The low levels of an electron and 7 charges in a centred trigonal prism

Centre 1 (charge 10) is at (0,0,0); centres 2–4 (charge −1) are at height z = 1.2, 1.6 from the z axis, at azimuths 0°, 120° and 240°; centres 5–7 (charge −1) are at height z = −1.2, 1.6 from the z axis, at azimuths 0°, 120° and 240°. They are held fixed. An electron in ℝ³, at distances r₁, …, r₇ from them, has H = −½Δ − 10/r₁ + 1/r₂ + … + 1/r₇ in atomic units. Which levels lie below −1.62, and in what order?

Bounds are rounded outwards (lower ones down, upper ones up). Gaps come from the printed bounds.

The point group D₃h makes the sites within {2–7} equivalent. Its 6 symmetry sectors are named here by a function that belongs to each, about the centroid, (s) being the invariant one and φ the azimuth; (x,y) and (xz) are 2-fold. The second level of (s) is called 2(s). One s orbital on each of the 7 sites spans 2×(s), (x,y), (z) and (xz), and the 21 p orbitals span 2×(s), 4×(x,y), 3×(z), 3×(xz), (sin 3φ) and (z sin 3φ).

Charge 10 alone has shells at −50, −25/2 and −50/9, and the others add 3.00 at its site. First-order perturbation theory within each shell is uncertified, and its states, described in brackets, needn't resemble the true ones. Matched to each sector's levels by rank, it puts 1(s) (1s) near −47.00, 1(x,y) (2p) near −9.502, 2(s) (2s) near −9.500, 1(z) (2p) near −9.496, 2(x,y) (mostly 3p) near −2.669, 3(s) (mostly 3d) near −2.611, 4(s) (mostly 3s) near −2.571, 2(z) (3p) near −2.553, 1(xz) (3d) near −2.525 and 3(x,y) (mostly 3d) near −2.495.

By Birman–Schwinger, the levels below −(1.8)²/2 are as many as the eigenvalues above 1.8 of Σ ZᵢPᵢₙ/n, where Zᵢ is site i's charge and Pᵢₙ projects on its shell n of Sturmians (hydrogen orbitals with exponent 1.8) in the inner product of −½Δ + 1.62. Past shell N, 0 ≤ 1/n ≤ 1/(N+1). The count is largest with 1/(N+1) for the charge 10 and 0 for the negative ones, and smallest the other way round. The larger count is finite once 10/(N+1) < 1.8, from N = 5 on. Interval arithmetic gives these numbers of levels in each sector, and of states in all:
N | (s) | (x,y) | (z) | (xz) | others | states | time
2 | ≥2 | ≥1 | ≥1 | ≥0 | ≥0 | ≥5 | 20 ms
3 | ≥2 | ≥1 | ≥1 | ≥0 | ≥0 | ≥5 | 20 ms
4 | ≥3 | ≥2 | ≥1 | ≥0 | ≥0 | ≥8 | 30 ms
6 | 4 | 3 | 2 | 1 | 0–1 | 14–15 | 0.1 s
8 | 4 | 3 | 2 | 1 | 0 | 14 | 0.4 s
So exactly 14 states, not counting spin, lie below −1.62.

Moving the exponent from 1.8 until a count changes encloses each level E.
level | N=4 (0.4 s) | N=8 (1.7 s) | N=11 (9.5 s) | functions | last gap/(−E)
1(s) | [−50.1, −38.7] | [−50.0, −43.5] | [−49.7, −45.0] | 353 | 10%
2(s) | [−12.3, −6.8] | [−10.1, −8.2] | [−9.99, −8.67] | 353 | 15%
3(s) | [−4.90, −1.64] | [−3.57, −2.36] | [−3.05, −2.50] | 353 | 22%
4(s) | [−3.99, −1.26] | [−3.06, −1.87] | [−2.81, −2.08] | 353 | 35%
1(x,y) | [−12.5, −7.0] | [−11.2, −8.8] | [−10.4, −9.1] | 600 | 14%
2(x,y) | [−4.95, −1.64] | [−3.57, −2.37] | [−3.15, −2.51] | 600 | 25%
3(x,y) | [−4.21, −1.15] | [−3.18, −1.94] | [−3.01, −2.19] | 600 | 37%
1(z) | [−12.5, −7.0] | [−11.2, −8.8] | [−10.4, −9.1] | 339 | 14%
2(z) | [−4.18, −1.19] | [−3.16, −1.93] | [−3.09, −2.19] | 339 | 41%
1(xz) | [−4.93, −1.43] | [−3.54, −2.26] | [−3.01, −2.42] | 578 | 24%
Of 35 pairs of levels in different sectors, these columns order 19, 19 and 19. N = 11 proves 1(s) < (1(x,y), 1(z), 2(s), not fully ordered) < (2(x,y), 2(z), 3(s), 3(x,y), 1(xz), 4(s), not fully ordered).

The counts are also what Lehmann's method needs. If (H−λ)(H+1.62) is negative on the span of m independent trial functions of a sector, the top m of its counted levels lie above λ. With Ritz's upper bounds, even-tempered s, p, d and f Gaussians of that symmetry give
1(s) in [−47.0027, −46.9999], 2(s) in [−9.5029, −9.4999], 3(s) in [−2.643, −2.631] and 4(s) in [−2.602, −2.588] (154 functions, 25 s);
1(x,y) in [−9.5032, −9.5016], 2(x,y) in [−2.693, −2.681] and 3(x,y) in [−2.524, −2.509] (180 functions, 64 s);
1(z) in [−9.4978, −9.4962] and 2(z) in [−2.5811, −2.5727] (126 functions, 12 s);
1(xz) in [−2.553, −2.535] (165 functions, 42 s).
Taking the better of each pair of bounds, 1(s) < (1(x,y), 2(s), overlapping) < 1(z) < 2(x,y) < 3(s) < 4(s) < 2(z) < 1(xz) < 3(x,y).

Among the pairs of levels in different sectors that the first-order estimate orders, these bounds confirm 34 and reverse none.

With all lengths times 1.5, N = 11 gives 1(s) in [−50.0, −45.1], 1(x,y) in [−11.8, −9.8], 2(s) in [−10.9, −9.5], 1(z) in [−11.8, −9.8], 2(x,y) in [−4.27, −3.37], 3(s) in [−4.26, −3.37], 4(s) in [−3.9, −3.0], 2(z) in [−3.96, −3.07], 1(xz) in [−4.26, −3.35] and 3(x,y) in [−3.97, −3.08]. These enclosures don't show that any pair changes order.